Relaxation rate of a facilitated spin chain with a softened constraint

In equilibrium the sites of an infinite chain independently hold 0 or 1, with probabilities 1/3 and 2/3. Site i is redrawn at rate 1 if at least one of the sets {i + 1, i + 2} and {i + 1, i + 3} holds only 1's, and at rate 1/20 otherwise. Bound the generator's gap Δ.

All bounds are rounded outwards (lower ones down, upper ones up). The percentage width comes from the printed bounds, as does the percentage after “at least”, which is rounded down.

Minus the generator is H = Σhᵢ, where hᵢ = g(1 − average over site i), and the rate g depends on the context, which is written with a dot for that site. Comparison with independent sites gives Δ ≥ 1/20.

On 2 free sites (in parentheses) between fixed ones, the nonzero blocks of H are
(00,01,10,11)000 (and 1 more with this spectrum): [[4,−2,−2,0], [−1,3,0,−2], [−1,0,3,−2], [0,−1,−1,2]]/60, eigenvalues 0, 1/20 (×2), 1/10
(00,01,10,11)010 (and 2 more with this spectrum): [[4,−2,−2,0], [−1,41,0,−40], [−1,0,3,−2], [0,−20,−1,21]]/60, characteristic polynomial x(20x − 1)(1200x² − 1320x + 101), eigenvalues 0, 1/20, (33 − √786)/60, (33 + √786)/60
(00,01,10,11)101 (and 2 more with this spectrum): [[42,−40,−2,0], [−20,60,0,−40], [−1,0,41,−40], [0,−20,−20,40]]/60, characteristic polynomial x(x − 1)(60x² − 123x + 44), eigenvalues 0, 0.462, 1, 1.59

On 3 free sites, the slowest blocks of H are
(000,001,010,011,100,101,110,111)000 (and 1 more with this spectrum): [[6,−2,−2,0,−2,0,0,0], [−1,5,0,−2,0,−2,0,0], [−1,0,5,−2,0,0,−2,0], [0,−1,−1,42,0,0,0,−40], [−1,0,0,0,5,−2,−2,0], [0,−1,0,0,−1,4,0,−2], [0,0,−1,0,−1,0,4,−2], [0,0,0,−20,0,−1,−1,22]]/60, characteristic polynomial x(20x − 1)²(10x − 1)²(9000x³ − 11250x² + 2100x − 97), eigenvalues 0, 1/20 (×2), 0.0733, 1/10 (×2), 0.142, …
(000,001,010,011,100,101,110,111)010 (and 1 more with this spectrum): [[6,−2,−2,0,−2,0,0,0], [−1,43,0,−40,0,−2,0,0], [−1,0,5,−2,0,0,−2,0], [0,−20,−1,61,0,0,0,−40], [−1,0,0,0,5,−2,−2,0], [0,−1,0,0,−1,42,0,−40], [0,0,−1,0,−1,0,4,−2], [0,0,0,−20,0,−20,−1,41]]/60, eigenvalues 0, 1/20, 0.0821, (33 − √786)/60, 0.133, …

Upper bounds. A test function Σₓe^(ikx)uₓ gives Δ ≤ f/S, its Dirichlet form over its variance, per site. Below, [w] is 1 where the string w occurs and 0 elsewhere. For u = [000] at k = 0, f sums probability × rate × |change|² over one direction of each move that contributes: 00(1→0)00 2/243 × 1/60 × 9; 00(1→0)01 4/243 × 1/60 × 4; 00(1→0)100 4/729 × 1/60 × 1; 00(1→0)101 8/729 × 1/3 × 1; 00(1→0)11 8/243 × 1/3 × 1; 10(1→0)00 4/243 × 1/60 × 4; 10(1→0)01 8/243 × 1/60 × 1; 1(1→0)00 4/81 × 1/60 × 1. S is the Fourier sum of the covariances at all distances, and both come from unrounded values. The best few distinct bounds from each length of string, with k the best multiple of π/2 or π/3 for each u:
u | mean | covariance at distance 0, 1, … | k | S | f | Δ ≤
[0] | 1/3 | 2/9 | 0 | 2/9 | 331/2430 | 331/540
[00] | 1/9 | 8/81, 2/81 | 0 | 4/27 | 188/3645 | 47/135
[10] | 2/9 | 14/81, −4/81 | π | 22/81 | 145/1458 | 145/396
[000] | 1/27 | 26/729, 8/729, 2/729 | 0 | 46/729 | 427/21870 | 0.310
[100] | 2/27 | 50/729, −4/729, −4/729 | π/2 | 58/729 | 151/4374 | 151/348
[0000] | 1/81 | 80/6561, 26/6561, 8/6561, 2/6561 | 0 | 152/6561 | 16/2187 | 6/19
[00000] | 1/243 | 242/59049, 80/59049, 26/59049, 8/59049, … | 0 | 158/19683 | 0.00271 | 0.338
[000000] | 1/729 | 0.00137, 0.000455, 80/531441, 26/531441, … | 0 | 0.002717 | 0.0009950 | 0.367
Optimizing u on 2, 3, 7, 9 sites (2, 4, 64, 256 parameters, 0.4 s) gives Δ ≤ 0.348, 0.283, 0.229, 0.225.

Lower bounds. Let εₘ be the least nonzero level of m consecutive terms with the worst fixed boundary. Terms more than 3 apart commute, so their products are ≥ 0, and ‖h‖ ≤ 1. Squaring the block and adding its translates, as Knabe did, then gives Δ ≥ (mεₘ − 3²)/(m − 3), which no length below makes positive. More flexibly, a semidefinite program makes Σᵢⱼhᵢhⱼ/(m − |i − j|) − γΣhᵢ/m + Y⊗1 − 1⊗Y ≥ 0 on the block, where Y acts on the excited states of m − 1 terms, within each class of strings that they connect. Over all translates Y cancels and only distant products are missing, so H² ≥ γH and Δ ≥ γ.
m | largest matrix | εₘ ≥ | that boundary | unknowns in Y | γ | seconds
4 | 16 | 1/20 | …000 | 224 | 0.122 | 0.07
5 | 32 | 1/20 | …000 | 960 | 0.161 | 0.4
6 | 64 | 1/20 | …000 | 3968 | 0.187 | 12
7 | 128 | 0.049999 | …000 | – | not run | 0.05
8 | 256 | 0.049999 | …000 | – | not run | 0.3

What mattered at m = 5. Each version of that inequality is limited by a worst block state (uncertified), whose products at distance 0, 1, … add up to about the best γ, in units of its energy. With Y = 0 it has 45, 23, 9, 18, 5% of its energy on successive terms (averaged over degenerate states), whereas Y forces equal shares.
version | % of its energy in the leading contexts | products by distance | γ
Y = 0 | ·111: 41, ·101: 20, ·110: 17, ·011: 6, the rest: 16 | 0.7952, −0.4406, 0.0198, −0.3676, 0.0407 | 0.0474
no products beyond distance 3 | ·000: 28, ·100: 19, ·010: 19, ·001: 12, the rest: 22 | 0.241, −0.099, 0.015, −0.030 | 0.128
full | ·000: 37, ·100: 25, ·010: 19, ·001: 8, the rest: 11 | 0.152, −0.045, 0.014, 0.018, 0.023 | 0.161

So 0.187 ≤ Δ ≤ 0.225, a width of 17% of the upper bound. The level ε₈ ≤ 0.050001, with ≈0, ≈0, ≈0, ≈0, ≈0, ≈0, 29, 71% of its energy on successive terms (averaged over its degenerate states), lies at least 73% below Δ: the ends put it inside the bulk gap.